Sharing out the kinetic energy in H₅⁴⁺ as a trigonal umbrella

Nucleus 1 (charge 1) is at (0,0,0); nuclei 2–4 (charge 1) are at height z = −1.25, 1.5 from the z axis, at azimuths 0°, 120° and 240°; nucleus 5 (charge 1) is at (0,0,2). They are held fixed. An electron in ℝ³, at distances r₁, …, r₅ from them, has H = −½Δ − 1/r₁ − … − 1/r₅ in atomic units. How well do fragments of fewer than 5 nuclei bound its ground energy E from below?

Bounds are rounded outwards (lower ones down, upper ones up). Gaps, and the percentages of them closed, come from the printed bounds.

The point group C₃v makes the sites within {2–4} equivalent. The distances are
site | to 1 | to 2 | to 3 | to 4 | to 5
1 | 0 | 1.95 | 1.95 | 1.95 | 2
2 | 1.95 | 0 | 2.60 | 2.60 | 3.58
5 | 2 | 3.58 | 3.58 | 3.58 | 0

If H is an average of Hamiltonians with charges on fewer sites, E is at least the average of their ground energies, since H's ground state is a trial state for each of these fragments. If each fragment's weight is shared among its images under C₃v, it's enough to match the total charges 1 on {1}, 3 on {2–4} and 1 on {5}. Single atoms do best with charge 5 each and the weights 1/5, 3/5 and 1/5, which gives E ≥ −12.5. For more sites, a search with linear programs picks weights, and charges in steps of 0.5. Pairs are certified in spheroidal coordinates, larger fragments by Birman–Schwinger.

With nearest-neighbour pairs:
−½Δ − 0.5/r₁ − 4/r₂ (sites 1.95 apart) ≥ −8.257, weight 1/4
−½Δ − 3.5/r₁ − 4/r₅ (sites 2 apart) ≥ −9.758, weight 1/4
−½Δ − 4/r₂ ≥ −8, weight 1/2
The charges add up: (1/4)(0.5) + (1/4)(3.5) = 1 on {1}; (1/4)(4) + (1/2)(4) = 3 on {2–4}; (1/4)(4) = 1 on {5}. So E ≥ −(1/4)(8.257) − (1/4)(9.758) − (1/2)(8) ≥ −8.504.

With all pairs:
−½Δ − 2.5/r₁ − 2.5/r₂ (sites 1.95 apart) ≥ −4.571, weight 2/5
−½Δ − 2.5/r₂ − 2.5/r₃ (sites 2.60 apart) ≥ −4.139, weight 1/5
−½Δ − 2.5/r₂ − 2.5/r₅ (sites 3.58 apart) ≥ −3.832, weight 2/5
The charges add up: (2/5)(2.5) = 1 on {1}; (2/5)(2.5) + (1/5)(5) + (2/5)(2.5) = 3 on {2–4}; (2/5)(2.5) = 1 on {5}. So E ≥ −(2/5)(4.571) − (1/5)(4.139) − (2/5)(3.832) ≥ −4.189.

With triples:
−½Δ − 2/r₁ − 2/r₂ − 2/r₃ (sites 1.95, 1.95, 2.60 apart) ≥ −4.262, weight 1/3
−½Δ − 1.5/r₁ − 1.5/r₂ − 1.5/r₅ (sites 1.95, 2, 3.58 apart) ≥ −2.744, weight 2/9
−½Δ − 1.5/r₂ − 1.5/r₃ − 1.5/r₅ (sites 2.60, 3.58, 3.58 apart) ≥ −2.258, weight 4/9
The charges add up: (1/3)(2) + (2/9)(1.5) = 1 on {1}; (1/3)(4) + (2/9)(1.5) + (4/9)(3) = 3 on {2–4}; (2/9)(1.5) + (4/9)(1.5) = 1 on {5}. So E ≥ −(1/3)(4.262) − (2/9)(2.744) − (4/9)(2.258) ≥ −3.034.

With quadruples:
−½Δ − 1/r₁ − 1/r₂ − 1/r₃ − 1/r₄ (sites 1.95, 1.95, 1.95, 2.60, 2.60, 2.60 apart) ≥ −2.173, weight 1/3
−½Δ − 1/r₁ − 1.5/r₂ − 1.5/r₃ − 1.5/r₅ (sites 1.95, 1.95, 2, 2.60, 3.58, 3.58 apart) ≥ −2.954, weight 2/3
The charges add up: (1/3)(1) + (2/3)(1) = 1 on {1}; (1/3)(3) + (2/3)(3) = 3 on {2–4}; (2/3)(1.5) = 1 on {5}. So E ≥ −(1/3)(2.173) − (2/3)(2.954) ≥ −2.694.

All 5 nuclei together, with 15 Sturmian shells each, give −2.5601 ≤ E ≤ −2.5579 in 1.3 s. Gaps are measured from −2.5579.
fragments | site sets tried | lower | gap/(−E) | previous gap closed | added time
atoms | 3 | −12.5 | 389% | – | –
nearest-neighbour pairs | 2 | −8.504 | 232% | 40% | 0.3 s
all pairs | 4 | −4.189 | 64% | 73% | 0.1 s
triples | 4 | −3.034 | 19% | 71% | 15 s
quadruples | 3 | −2.694 | 5.3% | 71% | 7.8 s

By weight, the chosen pairs are 2.73 apart, against 2.64 over all 10 pairs. Searching again without one pair and its equivalents takes −4.189 to −5.297 for {2,3}, −4.295 for {1,2} and −4.295 for {2,5}. The pair bound lets each fragment choose its own state, with these uncertified moments:
state | ⟨−½Δ⟩ | ⟨1/r⟩ at 1 | ⟨1/r⟩ at 2–4 | ⟨1/r⟩ at 5
{1,2}, charges 2.5, 2.5 | 2.75 | 1.46 | 1.46 | –
{2,3}, charges 2.5, 2.5 | 2.92 | – | 1.41 | –
{2,5}, charges 2.5, 2.5 | 3.08 | – | 1.38 | 1.38
all 5 | 0.67 | 1.05 | 0.588 | 0.423
On average they pay 2.92 of kinetic energy for 7.11 of attraction, where the real state pays 0.67 for 3.2.

The nuclei repel by at least 4.029, so the −4.189 from all pairs, unlike the atoms' bound, puts this geometry above −0.5, the energy of hydrogen and 4 distant bare nuclei.